Magnetization steps of spins 1/2 on a wheel of 16 with spokes to alternate sites

All 17 sites have spin s = 1/2. H = Σ J Sᵢ·Sⱼ over 24 bonds:
J = 3 on 1–2, 1–16, 2–3, 3–4, 4–5, 5–6, 6–7, 7–8, 8–9, 9–10, 10–11, 11–12, 12–13, 13–14, 14–15, 15–16
J = 2 on 1–17, 3–17, 5–17, 7–17, 9–17, 11–17, 13–17, 15–17
Bound the lowest energy E(S) of each total spin. With M the total Sᶻ, which M are provably the ground state's in H − hM?

Bounds on E(S) are rounded outwards (lower ones down, upper ones up), and the largest ε is rounded up. Gaps, steps and percentages come from the printed numbers.

The polarized state has E(17/2) = 16×0.75 + 8×0.5 = 16. A magnon Σ uᵢS⁻ᵢ lowers this by ε if εuᵢ = Σⱼ J sⱼ(uᵢ − uⱼ). Here Σⱼ J sⱼ is 4 on {1,3,5,7,9,11,13,15}, 3 on {2,4,6,8,10,12,14,16} and 8 on {17}, which leads to ε(ε − 3)(ε − 4)(ε² − 7ε + 15/2)²(ε² − 15ε + 51)(ε⁴ − 14ε³ + 64ε² − 105ε + 369/8)² = 0. The largest ε is the top root of ε² − 15ε + 51, just under 9.7913. Magnons are bosons whose hard cores and SᶻSᶻ repulsion (J > 0) only raise the energy, so E(17/2 − k) ≥ 16 − 9.7913k, and ε is the saturation field.

For S = 5/2, split H − 5.76M into solvable pieces and their symmetry images, whose minima add up to a lower bound. S(A) sums the spins on the sites A, and a ⊗ b → c gives the sizes of two spins and of their sum. M′ is a piece's own M:
  1.8 S₁·S₂ − 1.8M′ is least at 1/2 ⊗ 1/2 → 0: 1.8×(−0.75) − 1.8×0 = −1.35 [16 images]
  0.48 S₁·S(2,16) − 0.72M′ is least at 1/2 ⊗ 1 → 1/2: 0.48×(−1) − 0.72×(1/2) = −0.84 [8 images]
  0.56 S₁₇·S(1,3,5,7,9,11,13,15) is least at 1/2 ⊗ 4 → 7/2: 0.56×(−2.5) = −1.4
  0.72 S(1,3)·S(2,17) − 0.72M′ is least at 1 ⊗ 1 → 0: 0.72×(−2) − 0.72×0 = −1.44 [8 images]
Bonds in several pieces get their full J: 1.8 + 0.72 + 0.48 = 3 on 1–2; 2×0.72 + 0.56 = 2 on 1–17 (and bonds equivalent by symmetry). The pieces' fields total 2×1.8 + 3×0.72 = 5.76 on 1…16; 8×0.72 = 5.76 on 17. The sum is −16×1.35 − 8×0.84 − 1.4 − 8×1.44 = −41.24, so at M = S, E(S) ≥ −41.24 + 5.76S.

A moment bound minimizes ⟨H⟩ requiring only ⟨O†O⟩ ≥ 0 for spin polynomials O of a given degree (at degree 3, scalars and vectors on connected sites), and that S² acts as S(S+1) in the moments used. From degree 2 it also uses two facts about a sector's lowest state: ⟨[H, Sᵢ·Sⱼ×Sₖ]⟩ = 0, and ⟨[O, [H, O]]⟩ ≥ 0 for O = Σ c Sᵢ·Sⱼ. At S = 5/2 the sizes are 14 (<0.1 s), 508 (1 s) and 1051 (3 s) moments. Certified bounds on E(S), with the pieces retuned for each S:
S | multiplets | magnons ≥ | pieces ≥ | degree 1 ≥ | degree 2 ≥ | degree 3 ≥ | trial ≤
15/2 | 16 | 6.208 | 6.142 | −22.286 | 6.208 | 6.208 | 6.209
13/2 | 119 | −3.583 | −2.000 | −28.449 | −0.405 | −0.253 | −0.212
11/2 | 544 | −13.374 | −8.955 | −33.767 | −6.632 | −6.367 | −6.198
9/2 | 1700 | −23.166 | −15.320 | −38.253 | −12.280 | −11.939 | −11.680
7/2 | 3808 | −32.957 | −21.080 | −41.914 | −17.199 | −16.788 | −16.499
5/2 | 6188 | −42.748 | −26.840 | −44.757 | −21.134 | −20.726 | −20.456
3/2 | 7072 | −52.540 | −28.000 | −46.785 | −23.860 | −23.544 | −23.342
1/2 | 4862 | −62.331 | −28.000 | −48.001 | −25.188 | −25.061 | −25.006

Relative to the spectrum's width, about 16 + 25.006 = 41.006, the worst gaps to the trial energies are 91% for magnons (at S = 1/2), 16% for pieces (at S = 5/2), 69% for degree 1 (at S = 15/2), 1.7% for degree 2 (at S = 7/2) and 0.70% for degree 3 (at S = 7/2).

M = S is lowest wherever its trial energy − hS is below the lower bound − hS′ of every other spin S′. That proves these steps below saturation:
  M = 1/2 between h = 0 and −23.544 + 25.006 = 1.462
  M = 3/2 between h = −23.342 + 25.061 = 1.719 and −20.726 + 23.342 = 2.616
  M = 5/2 between h = −20.456 + 23.544 = 3.088 and −16.788 + 20.456 = 3.668
  M = 7/2 between h = −16.499 + 20.726 = 4.227 and −11.939 + 16.499 = 4.56
  M = 9/2 between h = −11.68 + 16.788 = 5.108 and −6.367 + 11.68 = 5.313
  M = 11/2 between h = −6.198 + 11.939 = 5.741 and −0.253 + 6.198 = 5.945
  M = 13/2 between h = −0.212 + 6.367 = 6.155 and 6.208 + 0.212 = 6.42
  M = 15/2 between h = 6.209 + 0.253 = 6.462 and 16 − 6.209 = 9.791
The widest of these, at 15/17 of the full M, spans 34% of the saturation field. The graph is bipartite, so Lieb–Mattis gives S = 1/2 at h = 0 without any numerics.